Borromean windows of AABC and its parts, in soft-core wells

Particles move in the three-dimensional continuum at zero total momentum, with H = Σkᵢpᵢ² + gΣxᵢⱼ v(rᵢⱼ), p = −i∇ and v(r) = 6 exp(−(r/0.4)²) − exp(−r²). Here k = ħ²/2m is 1 for A, 1/3 for B and 1 for C, and x is 1.2 for AA, 1 for AB, 1.5 for AC and 0 for BC. Like particles are bosons. For AAB, AAC, ABC and AABC, numbered as written, bound the critical g above which H has negative spectrum. Which can be bound while none of their parts is?

Bounds are rounded outwards (lower ones down, upper ones up), which can only narrow a proved window. The table's ratios come from the printed bounds, and are also rounded outwards.

Counting nodes at zero energy shows that p² + gv first binds at g₀ ∈ [4.928, 4.9281]. So a pair binds at g₀(kᵢ + kⱼ)/x, which is in [8.213, 8.214] for AA, [6.570, 6.571] for AB and [6.570, 6.571] for AC.
If the kinetic energy T is at least Σaᵢⱼpᵢⱼ², with each pᵢⱼ conjugate to rᵢⱼ, then H ≥ 0 for g ≤ g₀ min(a/x). The naive shares (kᵢ + kⱼ)/(number of bodies − 1) drop each pair's overall motion, and Hall and Post's (kᵢ + kⱼ)(mᵢ + mⱼ)/Σm do not. Better still, take a simplex with squared edges Dᵢⱼ, put (Dⱼₗ − Dᵢₗ)/2Dᵢⱼ of each spectator's pₗ into pᵢⱼ, match T whenever pᵢ = −pⱼ and the rest vanish, and tune D until a is nearly proportional to x. Shares and their equations are exact rationals, used unrounded, and decimals of a/x are rounded down. In the other direction, a trial state has negative energy above g = ⟨T⟩/⟨−Σxv⟩.

AAB. For AA and AB, the naive a/x = (5/6, 2/3) gives 3.285, and Hall and Post's (2/3, 16/15) gives 3.285. Edges D₁₂ = 31 and D₁₃ = 23 give p₁₂ = (p₁ − p₂)/2 and p₁₃ = (p₁ − p₃)/2 − (4/23)p₂. Matching needs
a₁₂ + 0.9083 a₁₃ ≈ 2
(1/4) a₁₂ + 1.1063 a₁₃ ≈ 1.333
so T ≈ 1.139 p₁₂² + 0.9478 (p₁₃² + p₂₃²). Now a/x ≥ (0.9492, 0.9477), and nothing binds up to 4.670.

AAC. For AA and AC, the naive a/x = (5/6, 2/3) gives 3.285, and Hall and Post's (10/9, 8/9) gives 4.380. Edges D₁₂ = 23 and D₁₃ = 21 give p₁₂ = (p₁ − p₂)/2 and p₁₃ = (p₁ − p₃)/2 − (1/21)p₂. Matching needs
a₁₂ + 0.5998 a₁₃ ≈ 2
(1/4) a₁₂ + 1.2046 a₁₃ ≈ 2
so T ≈ 1.147 p₁₂² + 1.422 (p₁₃² + p₂₃²). Now a/x ≥ (0.9558, 0.9481), and nothing binds up to 4.672.

ABC. For AB and AC, the naive a/x = (2/3, 2/3) gives 3.285, and Hall and Post's (16/15, 8/15) gives only 2.628. Edges D₁₂ = 37, D₁₃ = 55 and D₂₃ = 61 give p₁₂ = (p₁ − p₂)/2 + (3/37)p₃, p₁₃ = (p₁ − p₃)/2 + (12/55)p₂ and p₂₃ = (p₂ − p₃)/2 + (9/61)p₁. Matching needs
a₁₂ + 0.0794 a₁₃ + 0.1242 a₂₃ ≈ 1.333
0.1755 a₁₂ + a₁₃ + 0.4193 a₂₃ ≈ 2
0.3377 a₁₂ + 0.5158 a₁₃ + a₂₃ ≈ 1.333
so T ≈ 1.190 p₁₂² + 1.787 p₁₃² + 0.009723 p₂₃². Now a/x ≥ (1.190, 1.191), and nothing binds up to 5.864.

AABC. For AA, AB and AC, the naive a/x = (5/9, 4/9, 4/9) gives 2.190, and Hall and Post's (5/9, 8/9, 4/9) gives 2.190. Edges D₁₂ = 49, D₁₃ = 41, D₁₄ = 55 and D₃₄ = 55 give p₁₂ = (p₁ − p₂)/2, p₁₃ = (p₁ − p₃)/2 − (4/41)p₂, p₁₄ = (p₁ − p₄)/2 + (3/55)p₂ + (7/55)p₃ and p₃₄ = (p₃ − p₄)/2 + (7/55)(p₁ + p₂). Matching needs
a₁₂ + 0.7142 a₁₃ + 0.3969 a₁₄ ≈ 2
(1/4) a₁₂ + 1.1620 a₁₃ + 0.1442 a₁₄ + 0.1389 a₃₄ ≈ 1.333
(1/4) a₁₂ + 0.2595 a₁₃ + 1.3075 a₁₄ + 0.3935 a₃₄ ≈ 2
(1/2) a₁₃ + 0.7869 a₁₄ + a₃₄ ≈ 1.333
so T ≈ 0.9626 p₁₂² + 0.7927 (p₁₃² + p₂₃²) + 1.187 (p₁₄² + p₂₄²) + 0.002525 p₃₄². Now a/x ≥ (0.8021, 0.7926, 0.7916), and nothing binds up to 3.901.

Sums of correlated Gaussians (their number and time in brackets) give upper bounds. The last column is the critical g relative to the g at which one of the cluster's pairs first binds, so it is at most 1.
cluster | critical g ≥ | ≤, small basis | ≤, large basis | ratio
AAB | 4.670 | 5.814 (8, 0.1 s) | 5.680 (32, 1.0 s) | [0.710, 0.865]
AAC | 4.672 | 5.812 (8, 0.1 s) | 5.679 (32, 1 s) | [0.711, 0.865]
ABC | 5.864 | 6.714 (8, 0.1 s) | 6.454 (32, 0.5 s) | [0.892, 0.983]
AABC | 3.901 | 5.131 (10, 0.3 s) | 5.026 (48, 3.9 s) | [0.593, 0.765]
AAB is bound with no bound part for 5.680 < g ≤ 6.570. AAC is bound with no bound part for 5.679 < g ≤ 6.570. ABC is bound with no bound part for 6.454 < g ≤ 6.570. AABC has negative spectrum before any pair does, but AAB is only excluded up to 4.670, so which of them binds first is undecided.